Testing second-order perturbation theory for a particle on the 3-sphere

(a) A particle on the unit 3-sphere has H = −∇² + V with V = 6 cos θ + cos³θ (ħ²/2m = 1), where θ is the angle from a pole. E₀ is its lowest energy. Let C be the energy through second order in P = V. First order is too high and the second-order term is negative, which suggests E₀ ≥ C. Prove or refute this.
(b) As in (a), with V = 6 cos θ + 4 cos³θ.

Bounds are rounded outwards (lower ones down, upper ones up), and in the proof C is rounded towards E₀. Gaps and percentages come from the rounded numbers as printed.

(a) The ground state has no node, so work among functions of θ alone. Here ∇²ψ = ψ″ + 2ψ′ cot θ, with weight sin²θ. With c = cos θ ∈ [−1, 1], V = c³ + 6c.

Without P = c³ + 6c the state is φ = 1, at energy 0. Averaging over the normalized measure, ⟨cⁿ⁺²⟩/⟨cⁿ⟩ = (n + 1)/(n + 4) and odd moments vanish, so ⟨c²⟩ = 1/4, ⟨c⁴⟩ = 1/8 and ⟨c⁶⟩ = 5/64. Then the first order is ⟨c³ + 6c⟩ = 0. The correction gφ solves −∇²g = −c³ − 6c, and matching powers gives g = −c³/15 − 32c/15. The second order is
  ⟨gP⟩ = ⟨−c⁶/15 − 38c⁴/15 − 64c²/5⟩ = −1/192 − 19/60 − 16/5 = −1127/320
so C = −1127/320 < −3.521.

For real W(θ), integrating ‖ψ′ + Wψ‖² by parts gives H = A†A + U, with A = d/dθ + W and U = V + div W − W², where div W = W′ + 2W cot θ. As A†A ≥ 0, E₀ ≥ inf U, and a number lies under U if the difference can be written with no negative term. With W = a sin θ, U = c³ + a²c² + (3a + 6)c − a², and inf U is largest near a = −1.48. For W = −(3/2) sin θ,
  div W = −9c/2 and W² = 9/4 − 9c²/4
  U = c³ + 9c²/4 + 3c/2 − 9/4
  U + 41/16 = c³ + 9c²/4 + 3c/2 + 5/16 = (c + 1/2)²(c + 5/4) ≥ 0
so E₀ ≥ −41/16 > −2.563. That exceeds C, so the claim is true here.

Upper bound. The mean energy of any trial state is at least E₀. Take ψ = 1 − c, so that ψ′ = sin θ. Averaging over the normalized measure, ⟨cⁿ⁺²⟩/⟨cⁿ⟩ = (n + 1)/(n + 4) and odd moments vanish, so ⟨c²⟩ = 1/4 and ⟨c⁴⟩ = 1/8. Then
  norm = ⟨c² − 2c + 1⟩ = 1/4 + 1 = 5/4
  kinetic = ⟨−c² + 1⟩ = −1/4 + 1 = 3/4
  potential = ⟨c⁵ − 2c⁴ + 7c³ − 12c² + 6c⟩ = −1/4 − 3 = −13/4
and E₀ ≤ (3/4 − 13/4)/(5/4) = −2.

A more flexible state does better. Take ψ = 1 − 2c + 3c²/2, so that ψ′ = (2 − 3c) sin θ. With ⟨c⁶⟩ = 5/64 as well,
  norm = ⟨9c⁴/4 − 6c³ + 7c² − 4c + 1⟩ = 9/32 + 7/4 + 1 = 97/32
  kinetic = ⟨−9c⁴ + 12c³ + 5c² − 12c + 4⟩ = −9/8 + 5/4 + 4 = 33/8
  potential = ⟨9c⁷/4 − 6c⁶ + 41c⁵/2 − 40c⁴ + 43c³ − 24c² + 6c⟩ = −15/32 − 5 − 6 = −367/32
and E₀ ≤ (33/8 − 367/32)/(97/32) = −235/97 < −2.422.

So −2.563 ≤ E₀ ≤ −2.422, a gap of 3.1% of the zero-point energy (4.53). Numerically (uncertified) E₀ ≈ −2.4686. On the same scale the lower bound misses it by 2.1%, and the upper bounds −2.000 and −2.422 by 10% and 1.0%. C ≈ −3.5219 lies below the numerical E₀ by 23% of that scale.

(b) With c = cos θ ∈ [−1, 1], V = 4c³ + 6c.

Without P = 4c³ + 6c the state is φ = 1, at energy 0. Averaging over the normalized measure, ⟨cⁿ⁺²⟩/⟨cⁿ⟩ = (n + 1)/(n + 4) and odd moments vanish, so ⟨c²⟩ = 1/4, ⟨c⁴⟩ = 1/8 and ⟨c⁶⟩ = 5/64. Then the first order is ⟨4c³ + 6c⟩ = 0. The correction gφ solves −∇²g = −4c³ − 6c, and matching powers gives g = −4c³/15 − 38c/15. The second order is
  ⟨gP⟩ = ⟨−16c⁶/15 − 176c⁴/15 − 76c²/5⟩ = −1/12 − 22/15 − 19/5 = −107/20
so C = −107/20 = −5.35.

With W = a sin θ, U = 4c³ + a²c² + (3a + 6)c − a², and inf U is largest near a = −2.00. For W = −2 sin θ,
  div W = −6c and W² = 4 − 4c²
  U = 4c³ + 4c² − 4
  U + 4 = 4c³ + 4c² = 4c²(c + 1) ≥ 0
so E₀ ≥ −4. That exceeds C, so the claim is true here.

Upper bound. Take ψ = 1 − c, so that ψ′ = sin θ. Averaging over the normalized measure, ⟨cⁿ⁺²⟩/⟨cⁿ⟩ = (n + 1)/(n + 4) and odd moments vanish, so ⟨c²⟩ = 1/4 and ⟨c⁴⟩ = 1/8. Then
  norm = ⟨c² − 2c + 1⟩ = 1/4 + 1 = 5/4
  kinetic = ⟨−c² + 1⟩ = −1/4 + 1 = 3/4
  potential = ⟨4c⁵ − 8c⁴ + 10c³ − 12c² + 6c⟩ = −1 − 3 = −4
and E₀ ≤ (3/4 − 4)/(5/4) = −13/5 = −2.6.

A more flexible state does better. Take ψ = 1 − 3c + 3c², so that ψ′ = (3 − 6c) sin θ. With ⟨c⁶⟩ = 5/64 as well,
  norm = ⟨9c⁴ − 18c³ + 15c² − 6c + 1⟩ = 9/8 + 15/4 + 1 = 47/8
  kinetic = ⟨−36c⁴ + 36c³ + 27c² − 36c + 9⟩ = −9/2 + 27/4 + 9 = 45/4
  potential = ⟨36c⁷ − 72c⁶ + 114c⁵ − 132c⁴ + 94c³ − 36c² + 6c⟩ = −45/8 − 33/2 − 9 = −249/8
and E₀ ≤ (45/4 − 249/8)/(47/8) = −159/47 < −3.38.

So −4.00 ≤ E₀ ≤ −3.38, a gap of 9.7% of the zero-point energy (6.42). Numerically (uncertified) E₀ ≈ −3.583. On the same scale the lower bound misses it by 6.5%, and the upper bounds −2.60 and −3.38 by 15% and 3.2%. C = −5.35 lies below the numerical E₀ by 28% of that scale.